The best shape of cluster for the spinless model with two repulsions on the triangular lattice at n = 1/2

Spinless fermions move on an infinite two-dimensional lattice. The bond vectors, in the lattice basis, are of two types:
  α: (1,0), (0,1), (1,1), with t = 1, V = 1
  β (farther pairs): (1,−1), (2,1), (1,2), with t = 0, V = 0.75
Each site has twelve bonds.

  H = Σ_bonds [−t T_ij + V q_i q_j],

with T_ij = c†_i c_j + h.c. and q_i = n_i − ½. There are n = 1/2 fermions per site, and e is the ground-state energy per site.

Which of these clusters of nine sites gives the highest lower bound on e? Sites are named by position, so 10 is the site at (1,0).
  (a) 02 03 10 12 13 20 22 23 25
  (b) 00 01 03 12 22 23 33 43 44
  (c) 02 03 11 12 20 21 22 24 31
  (d) 02 04 10 13 14 22 23 25 34
  (e) 00 01 02 03 11 12 22 24 33
  (f) 01 02 10 11 12 13 22 32 33
  (g) 00 01 02 10 11 12 20 21 22
  (h) 00 01 02 10 11 12 13 21 22
  (i) 00 01 02 10 11 12 21 22 23

Bounds are rounded outwards (lower ones down, upper ones up). Gaps come from the printed numbers.

Averaging a ground state over the lattice's symmetries keeps its energy and gives equivalent terms equal means. So if a cluster operator h has the same total coefficient, for each type of term, as one cell of H − μ Σ q_i, then e = ⟨h⟩, which is at least the lowest level λ of h over all sectors of particle number. Each bound has its own best μ, and a cluster's means refer to a mixture of the lowest states of h with the right density. A cell has three α bonds and three β bonds, so with the sites numbered as listed, equal weights are:
cluster | bonds | shape | weight of a bond (α, β) | of a site
(a) | α 12 14 15 25 36 45 47 48 58 78, β 18 24 37 57 59 | ten triangles, three dangling sites | 3/10, 3/5 | 1/9
(b) | α 12 24 45 46 56 57 67 78 79 89, β 14 25 34 47 58 69 | nine triangles, one dangling site | 3/10, 1/2 | 1/9
(c) | α 12 14 34 36 37 47 56 59 67 69, β 13 24 28 35 46 48 79 | ten triangles | 3/10, 3/7 | 1/9
(d) | α 14 25 45 47 58 67 79, β 15 17 24 28 36 46 48 49 57 69 89 | 13 triangles, one dangling site | 3/7, 3/11 | 1/9
(e) | α 12 15 23 25 26 34 36 56 57 67 79, β 16 27 35 46 48 68 69 89 | 14 triangles | 3/11, 3/8 | 1/9
(f) | α 12 14 15 25 26 34 45 47 56 57 78 79 89, β 13 16 17 24 37 48 59 67 | 18 triangles | 3/13, 3/8 | 1/9
(g) | α 12 14 15 23 25 26 36 45 47 48 56 58 59 69 78 89, β 16 18 24 29 35 49 57 68 | 26 triangles | 3/16, 3/8 | 1/9
(h) | α 12 14 15 23 25 26 36 37 45 48 56 58 59 67 69 89, β 16 18 24 27 29 35 49 68 79 | 28 triangles | 3/16, 1/3 | 1/9
(i) | α 12 14 15 23 25 26 36 45 47 56 57 58 68 69 78 89, β 16 17 24 28 35 39 48 59 67 | 28 triangles | 3/16, 1/3 | 1/9

Upper bounds come from trial states. Uncorrelated sites, filled at random, have energy 0. A Hartree–Fock state with about equal densities on all sites gives e ≤ −1.0775. Separate strips holding 3/4 of the bonds, in matrix-product states of bond dimension 50, give e ≤ −1.0034. A gap is the distance from a lower bound to −1.0775, relative to the energy 1.0775 gained over the uncorrelated sites.

Each bound is at its best μ. N lists the particle numbers in one optimal mixture, with uncertified probabilities.
cluster | equal weights | optimized weights | gap | N | seconds
(a) | −1.8380 | −1.5187 | 41% | 3 (0.24), 4 (0.26), 5 (0.26), 6 (0.24) | 1
(b) | −1.8711 | −1.5755 | 46% | 3 (0.10), 4 (0.40), 5 (0.40), 6 (0.10) | 0.8
(c) | −1.8725 | −1.5709 | 46% | 4 (0.546), 5 (0.408), 6 (0.046) | 1
(d) | −2.1552 | −1.9587 | 82% | 3 (0.221), 4 (0.275), 5 (0.275), 6 (0.222), others (0.007) | 1
(e) | −1.7597 | −1.5332 | 42% | 3 (0.13), 4 (0.37), 5 (0.36), 6 (0.14) | 0.5
(f) | −1.6565 | −1.4776 | 37% | 3 (0.025), 4 (0.543), 5 (0.340), 6 (0.092) | 1
(g) | −1.4749 | −1.3544 | 26% | 4 (0.624), 5 (0.252), 6 (0.124) | 0.4
(h) | −1.4718 | −1.3589 | 26% | 4 (0.50), 5 (0.50) | 0.8
(i) | −1.4705 | −1.3395 | 24% | 3 (0.03), 4 (0.44), 5 (0.53) | 0.5

Cluster (i) is best either way. Reweighting helps (a) most, by 0.3193.

The weights of (d), at μ = 0, round to
  h = −0.03 T_14 − 0.51 T_25 − 0.48 T_45 − 0.48 T_47 − 0.5 T_58 − 0.5 T_67 − 0.5 T_79 + 0.19 q_1 q_4 + 0.1 q_2 q_5 + 1.18 q_4 q_5 + 1.18 q_4 q_7 + 0.12 q_5 q_8 + 0.1 q_6 q_7 + 0.13 q_7 q_9 + 0.52 q_1 q_5 + 0.52 q_1 q_7 + 0.06 q_2 q_4 − 0.04 q_2 q_8 + 0.06 q_4 q_6 + 0.07 q_4 q_8 + 0.07 q_4 q_9 + 1.02 q_5 q_7 − 0.04 q_6 q_9 + 0.01 q_8 q_9.
With 0, 1, 2, … fermions the lowest levels are about 1.31, −0.94, −1.960, −1.960, −1.959, −1.959, −1.960, −1.960, −0.94, 1.31. The proved minimum gives e ≥ −1.9603. A separate certificate, not shown, has less rounded coefficients, and its own minimum over all particle numbers gives −1.9587.

The weights of (g), at μ = 1.22, round to
  h = −0.73(T_12 + T_14 + T_69 + T_89)/4 − 0.4(T_15 + T_59)/2 − 0.34(T_23 + T_36 + T_47 + T_78)/4 − 1.23(T_25 + T_45 + T_56 + T_58)/4 − 0.3(T_26 + T_48)/2 + 0.35(q_1 q_2 + q_1 q_4 + q_6 q_9 + q_8 q_9)/4 + 0.56(q_1 q_5 + q_5 q_9)/2 + 0.31(q_2 q_3 + q_3 q_6 + q_4 q_7 + q_7 q_8)/4 + 1.48(q_2 q_5 + q_4 q_5 + q_5 q_6 + q_5 q_8)/4 + 0.3(q_2 q_6 + q_4 q_8)/2 + 0.66(q_1 q_6 + q_1 q_8 + q_2 q_9 + q_4 q_9)/4 + 0.55(q_2 q_4 + q_6 q_8)/2 + 1.04(q_3 q_5 + q_5 q_7)/2 − 0.27(q_1 + q_9)/2 − 0.52(q_2 + q_4 + q_6 + q_8)/4 − 0.03(q_3 + q_7)/2 − 0.4 q_5.
The levels are about 1.92, −0.37, −0.93, −1.308, −1.356, −1.355, −1.354, −1.22, −0.78, 0.70. The proved minimum gives e ≥ −1.3557. A separate certificate with less rounded coefficients gives −1.3544.

For (i), at μ = 1.08, h is the sum over rows of the coefficient times the average of the operators.
operators | equal share | mean at equal shares (uncertified) | optimized coefficient, rounded
T_ij on α bonds, total −3:
  T_12, T_78 | 1/8 | 0.45 | −0.3
  T_14, T_47 | 1/8 | 0.47 | −0.23
  T_15, T_57 | 1/8 | 0.43 | −0.41
  T_23, T_89 | 1/8 | 0.51 | −0.27
  T_25, T_58 | 1/8 | 0.37 | −0.54
  T_26, T_68 | 1/8 | 0.40 | −0.37
  T_36, T_69 | 1/8 | 0.50 | −0.24
  T_45 | 1/16 | 0.29 | −0.28
  T_56 | 1/16 | 0.15 | −0.36
q_i q_j on α bonds, total 3:
  q_1 q_2, q_7 q_8 | 1/8 | −0.06 | 0.08
  q_1 q_4, q_4 q_7 | 1/8 | −0.06 | 0.06
  q_1 q_5, q_5 q_7 | 1/8 | −0.06 | 0.6
  q_2 q_3, q_8 q_9 | 1/8 | −0.08 | 0.1
  q_2 q_5, q_5 q_8 | 1/8 | −0.02 | 0.89
  q_2 q_6, q_6 q_8 | 1/8 | −0.03 | 0.31
  q_3 q_6, q_6 q_9 | 1/8 | −0.08 | 0.22
  q_4 q_5 | 1/16 | −0.03 | 0.14
  q_5 q_6 | 1/16 | 0.03 | 0.6
q_i q_j on β bonds, total 2.25:
  q_1 q_6, q_6 q_7 | 2/9 | −0.03 | 0.47
  q_1 q_7 | 1/9 | −0.05 | 0
  q_2 q_4, q_4 q_8 | 2/9 | −0.02 | 0.39
  q_2 q_8 | 1/9 | −0.02 | 0.13
  q_3 q_5, q_5 q_9 | 2/9 | −0.03 | 1.17
  q_3 q_9 | 1/9 | −0.03 | 0.09
q_i, total −1.08:
  q_1, q_7 | 2/9 | 0.09 | −0.11
  q_2, q_8 | 2/9 | −0.06 | −0.3
  q_3, q_9 | 2/9 | 0.12 | −0.03
  q_4 | 1/9 | 0.03 | −0.06
  q_5 | 1/9 | −0.16 | −0.35
  q_6 | 1/9 | −0.15 | −0.23
The levels are about 1.85, −0.52, −1.06, −1.342, −1.341, −1.341, −1.321, −1.20, −0.87, 0.77. The proved minimum gives e ≥ −1.3419. A separate certificate with less rounded coefficients gives −1.3395. Equal weights let ⟨T_23⟩ exceed ⟨T_56⟩ by 0.36, and the optimum brings both to about 0.39.

The gap 0.2620 of (i) splits among the terms of H by the difference of their uncertified means:
term | coefficient per site | mean in the bound | in the best trial state | part of the gap
T_ij on α bonds | −3 | 0.3858 | 0.3294 | 0.169
q_i q_j on α bonds | 3 | −0.0383 | −0.0271 | 0.034
q_i q_j on β bonds | 2.25 | −0.0299 | −0.0036 | 0.059

Two shapes can share H, each adding its own λ. Pairing (i) with (a), (b), (c), (d), (e), (f), (g) or (h) gains nothing at this precision.

Result: −1.3395 ≤ e ≤ −1.0775, a gap of 24%. The lower bound comes from the separate certificate for cluster (i).

With V set to zero, the optimized bounds become (a) −1.2652, (b) −1.3028, (c) −1.3028, (d) −1.6971, (e) −1.3182, (f) −1.2780, (g) −1.1889, (h) −1.1865 and (i) −1.1835, so the lead is unchanged.